Contact forces on a line: energy bounds for ABCD with masses 2 : 1 : 2 : 6

Particles on a continuous line, at zero total momentum, have H = Σpᵢ²/2mᵢ − Σgᵢⱼ δ(xᵢ − xⱼ), with ħ = 1, masses m_A = 2, m_B = 1, m_C = 2 and m_D = 6, and couplings g_AB = 4, g_AC = 1, g_AD = 2, g_BC = 3, g_BD = 2 and g_CD = 3. Bound the bottom E of the spectrum of ABCD, and test its stability.

Bounds given as decimals are rounded outwards (lower ones down, upper ones up), and decimal values of ε down. Percentages come from the printed numbers.

Pairs. If the kinetic energy is shared out as Σaᵢⱼpᵢⱼ², with pᵢⱼ conjugate to xᵢ − xⱼ, each attractive pair contributes at least −g²/4a. With μ the reduced mass, the naive a = 1/(6μ) drops the pairs' overall motion, and Hall and Post's a = (mᵢ + mⱼ)/(2μΣm) does not. Their optimized version also mixes spectators' momenta into each pᵢⱼ (particles are numbered alphabetically). Percentages are gaps to the best upper bound, relative to its size.
The attractive pairs AB, AC, AD, BC, BD and CD get a = (1/4, 1/6, 1/9, 1/4, 7/36, 1/9) and E ≥ −16 − 3/2 − 9 − 9 − 36/7 − 81/4 = −1705/28 (94%), or a = (9/44, 2/11, 8/33, 9/44, 49/132, 8/33) and E ≥ −176/9 − 11/8 − 33/8 − 11 − 132/49 − 297/32 ≥ −48.04 (53%). With p₁₂ = (p₁ − p₂)/2 + (5/76)p₃ + (2/19)p₄, p₁₃ = (p₁ − p₃)/2 + (1/68)p₂ − (1/17)p₄, p₁₄ = (p₁ − p₄)/2 − (1/10)p₂ − (13/50)p₃, p₂₃ = (p₂ − p₃)/2 − (2/39)p₁ − (2/13)p₄, p₂₄ = (p₂ − p₄)/2 − (13/66)p₁ − (3/11)p₃ and p₃₄ = (p₃ − p₄)/2 − (3/14)p₁ − (1/7)p₂, the shares can be a = (0.44938, 0.11090, 0.18554, 0.34427, 0.20956, 0.24828), rounded down, and E ≥ −36.92 (17%).

Orderings. Cut space into the orderings of the particles, and split each contact's g into shares y and y′ for the two orderings that meet there. In one ordering, give the particles numbers u that step up by y from left to right. Completing the squares |∂ᵢΨ + 2mᵢuᵢΨ|², with Σmu shifted to 0, absorbs those shares and leaves the energy ε = −2[Σmu² − (Σmu)²/Σm], so E ≥ min ε. One choice is y = g/2. Another is Barta's, 2mᵢuᵢ = −∂ᵢ ln ψ for ψ = exp(−Σκᵢⱼ|xᵢ − xⱼ|) with κ = μg, and then ε is ψ's local energy. Mirror images are counted together.
Here κ = 8/3 (AB), 1 (AC), 3 (AD), 2 (BC), 12/7 (BD) and 9/2 (CD).
ordering | ε for y = g/2 | 2mu from ψ | its ε
ABCD | −885/11 | −20/3, −22/21, −3/2, 129/14 | −1621/84
ABDC | −485/11 | −20/3, −22/21, 3/14, 15/2 | −2161/84
ACBD | −405/11 | −20/3, −11/2, 62/21, 129/14 | −843/28
ACDB | −225/11 | −20/3, −11/2, 81/14, 134/21 | −1171/28
ADBC | −309/11 | −20/3, −45/14, 50/21, 15/2 | −2425/84
ADCB | −309/11 | −20/3, −45/14, 7/2, 134/21 | −991/28
BACD | −35 | −134/21, −4/3, −3/2, 129/14 | −2389/84
BADC | −333/11 | −134/21, −4/3, 3/14, 15/2 | −2929/84
BCAD | −213/11 | −134/21, −7/2, 2/3, 129/14 | −857/28
BDAC | −133/11 | −134/21, −81/14, 14/3, 15/2 | −3583/84
CABD | −565/11 | −15/2, −14/3, 62/21, 129/14 | −2599/84
CBAD | −741/11 | −15/2, −50/21, 2/3, 129/14 | −289/12
Halving is limited by ABCD, where u = (0, 2, 7/2, 5) and E ≥ −2[357/2 − 39²/11] = −885/11 (156%). Barta's choice is limited by BDAC, and gives E ≥ −3583/84 (36%).

Best shares. Maximizing min ε, with y + y′ ≥ g at each contact, is a convex problem, whose solution is rounded here. The last column compares its multipliers with the orderings' probabilities in the best one-term trial state, each rounded so that they add up to 1.
ordering | y | ε | probability
ABCD | 1.31, 0.6, 1.22 | −31.65 | 0.063 / 0.079
ABDC | 1.47, 0.67, 1.78 | −31.54 | 0.095 / 0.103
ACBD | 0.38, 2.4, −0.13 | −31.60 | 0.052 / 0.054
ACDB | 0.3, 1.7, 2.13 | −31.59 | 0.106 / 0.090
ADBC | 1.38, 1.33, 1.04 | −31.64 | 0.084 / 0.085
ADCB | 1.21, 1.3, 1.96 | −31.73 | 0.118 / 0.108
BACD | 2.69, 0.06, 1.33 | −31.62 | 0.085 / 0.092
BADC | 2.53, 0.58, 1.67 | −31.69 | 0.126 / 0.120
BCAD | 2.27, 0.94, 0.79 | −31.61 | 0.073 / 0.076
BDAC | 2.22, 1.42, 0.7 | −31.61 | 0.095 / 0.083
CABD | 0.62, 2.34, −0.22 | −31.70 | 0.049 / 0.050
CBAD | 0.73, 1.66, 0.62 | −31.63 | 0.054 / 0.060
So E ≥ −31.73, and with six decimals in y, E ≥ −31.64 (0.67%, 0.09 s).

Upper bounds. The state exp(−Σ c × gap between neighbours) is continuous if each rate c depends only on the two groups that the gap separates, and an ordering then has weight Π1/c, as does its mirror image.
Barta's ψ has c = 20/3 (A|BCD), 134/21 (B|ACD), 15/2 (C|ABD), 129/14 (D|ABC), 54/7 (AB|CD), 73/6 (AC|BD) and 415/42 (AD|BC), and the weighted mean of its ε gives E ≤ −31.06. Rates (7, 6, 7.6, 9.9, 8.3, 12, 10) give −31.29, and a sum of six such terms gives −31.43 (5.7 s).

Result. The same method bounds the fragments, whose energies are the break-up thresholds. For the whole cluster, −31.64 ≤ E ≤ −31.43. The thresholds obey E(BCD) ≥ −14.75, E(ABD) ≥ −13.40, E(ACD) ≥ −12.12 and E(CD) + E(AB) ≥ −12.09, and the rest are no lower than the last, so ABCD is stable by at least 16.